Intermediate Hamiltonians for the Hellmann pseudopotential

In the continuum in three dimensions, H = −½∇² + V(r) in atomic units, with V(r) = −1/r + 2e^(−0.5r)/r. Bound the lowest level E with ℓ = 0 and with ℓ = 1, by splitting off a solvable Coulomb Hamiltonian H₀ and projecting the rest on N functions. Errors, in brackets, are relative to the binding energy.

Bounds are rounded outwards (lower ones down, upper ones up), and the Sturmians' κ and Z in the safe direction. Errors come from the printed numbers.

Write H = H₀ + W with W > 0. By Cauchy–Schwarz, W ≥ Σ|i⟩(B⁻¹)ᵢⱼ⟨j| for any N functions, where Bᵢⱼ = ⟨i|1/W|j⟩. Bazley takes H₀'s lowest eigenstates, so the levels are bounded below by those of an N×N matrix, but capped at the first level of H₀ that is left out. Ritz's upper bound uses ⟨i|W|j⟩ in place of B⁻¹. Integrals and eigenvalues are enclosed in interval arithmetic, and errors are measured from the middle of a validated node count's interval. The tables give that matrix's lowest eigenvalue, the cap, and the resulting bounds.

For ℓ = 0, −0.11679650 < E < −0.11679649, and the next level is between −0.055619 and −0.055618. The base potential −1.05/r leaves W = 0.05/r + 2e^(−0.5r)/r. H₀'s levels begin −0.55125, −441/3200 and −49/800, and its first two reduced radial functions are r e^(−21r/20) and (1 − 21r/40)r e^(−21r/40). In the first, ⟨1/W⟩ ≈ 1.921518, whose inverse 0.520422 replaces ⟨W⟩ = 96159/67600 ≈ 1.42247. For N = 2, with normalized functions, B ≈ [[1.92152, −2.40888], [−2.40888, 48.0288]] and B⁻¹ ≈ [[0.555339, 0.0278530], [0.0278530, 0.0222178]].
N | matrix's lowest | cap | lower | Ritz | lower, next level
1 | −0.0308 | −441/3200 | −0.138 (18%) | 0.872 (847%) | −0.1379 (148%)
2 | −0.12176 | −49/800 | −0.1218 (4.3%) | −0.1154 (1.2%) | −0.0613 (10%)
3 | −0.12027 | −441/12800 | −0.1203 (3.0%) | −0.11617 (0.54%) | −0.0570 (2.5%)
4 | −0.11980 | −0.02205 | −0.1198 (2.6%) | −0.11630 (0.43%) | −0.0567 (1.9%)
6 | −0.11947 | −9/800 | −0.1195 (2.3%) | −0.11637 (0.37%) | −0.05654 (1.7%)
The cap sets the lower bound on E at N = 1.

The deeper base −3.3/r, tuned for N = 6, has the levels −5.445, −1.36125 and −0.605. In its lowest state, ⟨1/W⟩ ≈ 0.1202134, whose inverse 8.31854 replaces ⟨W⟩ = 6701079/504100 ≈ 13.2932. For N = 2, with normalized functions, B ≈ [[0.12021344, −0.053132723], [−0.053132723, 0.60254745]] and B⁻¹ ≈ [[8.655896, 0.7632782], [0.7632782, 1.726926]].
N | matrix's lowest | cap | lower | Ritz | lower, next level
1 | 2.874 | −1.36125 | −1.37 (1070%) | 7.85 (6820%) | −1.37 (2360%)
2 | 0.1738 | −0.605 | −0.605 (418%) | 0.363 (411%) | −0.605 (988%)
3 | −0.0930 | −0.3403125 | −0.341 (192%) | −0.075 (36%) | −0.341 (513%)
4 | −0.116438 | −0.2178 | −0.218 (87%) | −0.11595 (0.72%) | −0.218 (292%)
6 | −0.1168396 | −1089/9800 | −0.116840 (0.037%) | −0.116759 (0.032%) | −0.1112 (99.9%)
The cap sets the lower bound on E at N = 1, 2, 3 and 4.

Bound Coulomb states are not complete, but the Sturmians Sₙ, which are r e^(−κr) times Laguerre polynomials orthonormal in the weight 1/r, are. With a base −Z/r, they make H₀ + ½κ² diagonal, with entries κ(n + 1) − Z for n = 0, 1, …. Projecting W on Sₙ/r then proves E ≥ −½κ² if that diagonal plus B⁻¹ is positive, and no omitted entry is negative. Any Z ≥ 1 keeps W positive, and Z is taken about as large as the omitted entries allow. The Ritz column uses its own κ, at which −½κ² is its result. For N = 1, κ = 0.525 and Z = 1.05 give the entries −0.525 and 0, and B⁻¹ ≈ 0.672009 lifts the first to 0.15. For N = 2, κ = 0.48377 and Z = 1.45 give the entries −0.96623, −0.48246 and 0.00131. Then B ≈ [[0.8713646, −0.3508936], [−0.3508936, 1.319823]], and the sum [[0.318994, 0.341695], [0.341695, 0.366062]] has determinant 0.000016.
N | κ | Z | lower | Sturmian Ritz | time
1 | 0.525 | 1.05 | −0.138 (18%) | −0.057 (51%) | 60 ms
2 | 0.48377 | 1.45 | −0.11702 (0.19%) | −0.1130 (3.3%) | 0.1 s
3 | 0.483331 | 1.93 | −0.1168045 (0.0069%) | −0.11649 (0.26%) | 0.3 s
4 | 0.483317 | 2.4 | −0.1167977 (0.0010%) | −0.116785 (0.0098%) | 0.4 s
From below, three Sturmians beat the best result with six bound states.

For ℓ = 1, −0.0818983403 < E < −0.0818983402, and the next level is between −0.04197 and −0.04196. With the base −1.05/r, H₀'s levels begin −441/3200, −49/800 and −441/12800, and its first two reduced radial functions are r²e^(−21r/40) and (1 − 7r/40)r²e^(−7r/20). In the first, ⟨1/W⟩ ≈ 31.6618, whose inverse 0.0315838 replaces ⟨W⟩ ≈ 0.123683. For N = 2, with normalized functions, B ≈ [[31.6618, −35.4785], [−35.4785, 211.052]] and B⁻¹ ≈ [[0.0389139, 0.00654155], [0.00654155, 0.00583782]].
N | matrix's lowest | cap | lower | Ritz | lower, next level
1 | −0.10623 | −49/800 | −0.1063 (30%) | −0.0141 (83%) | −0.0613 (46%)
2 | −0.09986 | −441/12800 | −0.0999 (22%) | −0.0763 (6.8%) | −0.0545 (30%)
3 | −0.09759 | −0.02205 | −0.0976 (19%) | −0.0777 (5.1%) | −0.0532 (27%)
4 | −0.09652 | −49/3200 | −0.0966 (18%) | −0.0782 (4.5%) | −0.0526 (25%)
6 | −0.09557 | −441/51200 | −0.0956 (17%) | −0.0786 (4.0%) | −0.0520 (24%)

The deeper base −3.2/r, tuned for N = 6, has the levels −1.28, −128/225 and −0.32. In its lowest state, ⟨1/W⟩ ≈ 0.519074, whose inverse 1.92651 replaces ⟨W⟩ = 124406124/46854025 ≈ 2.65519. For N = 2, with normalized functions, B ≈ [[0.519074, −0.236678], [−0.236678, 1.59394]] and B⁻¹ ≈ [[2.06641, 0.306834], [0.306834, 0.672937]].
N | matrix's lowest | cap | lower | Ritz | lower, next level
1 | 0.6465 | −128/225 | −0.569 (595%) | 1.38 (1790%) | −0.569 (1260%)
2 | −0.01363 | −0.32 | −0.320 (291%) | 0.034 (142%) | −0.320 (663%)
3 | −0.07797 | −0.2048 | −0.205 (150%) | −0.0751 (8.3%) | −0.205 (389%)
4 | −0.0818704 | −32/225 | −0.1423 (74%) | −0.081821 (0.094%) | −0.143 (241%)
6 | −0.08190138 | −0.08 | −0.0819014 (0.0037%) | −0.0818948 (0.0043%) | −0.0800 (91%)
The cap sets the lower bound on E at N = 1, 2, 3 and 4.

With Sturmians, the entries are κ(n + 2) − Z. For N = 1, κ = 0.40572 and Z = 1.21 give the entries −0.39856 and 0.00716, and B⁻¹ ≈ 0.3985666 lifts the first to 6.6×10⁻⁶. For N = 2, κ = 0.404767 and Z = 1.61 give the entries −0.800466, −0.395699 and 0.009068. Then B ≈ [[1.1919605, −0.26637520], [−0.26637520, 1.2890190]], and the sum [[0.07910786, 0.1817635], [0.1817635, 0.4176461]] has determinant 1.1×10⁻⁶.
N | κ | Z | lower | Sturmian Ritz | time
1 | 0.40572 | 1.21 | −0.08231 (0.50%) | −0.0691 (16%) | 60 ms
2 | 0.404767 | 1.61 | −0.081919 (0.025%) | −0.08175 (0.18%) | 0.1 s
3 | 0.404737 | 2.02 | −0.0819061 (0.0095%) | −0.081874 (0.030%) | 0.2 s
4 | 0.4047237 | 2.4 | −0.0819007 (0.0029%) | −0.081879 (0.024%) | 0.4 s
6 | 0.40471822 | 3.2 | −0.081898419 (0.000096%) | −0.0818966 (0.0021%) | 0.6 s
From below, four Sturmians beat the best result with six bound states.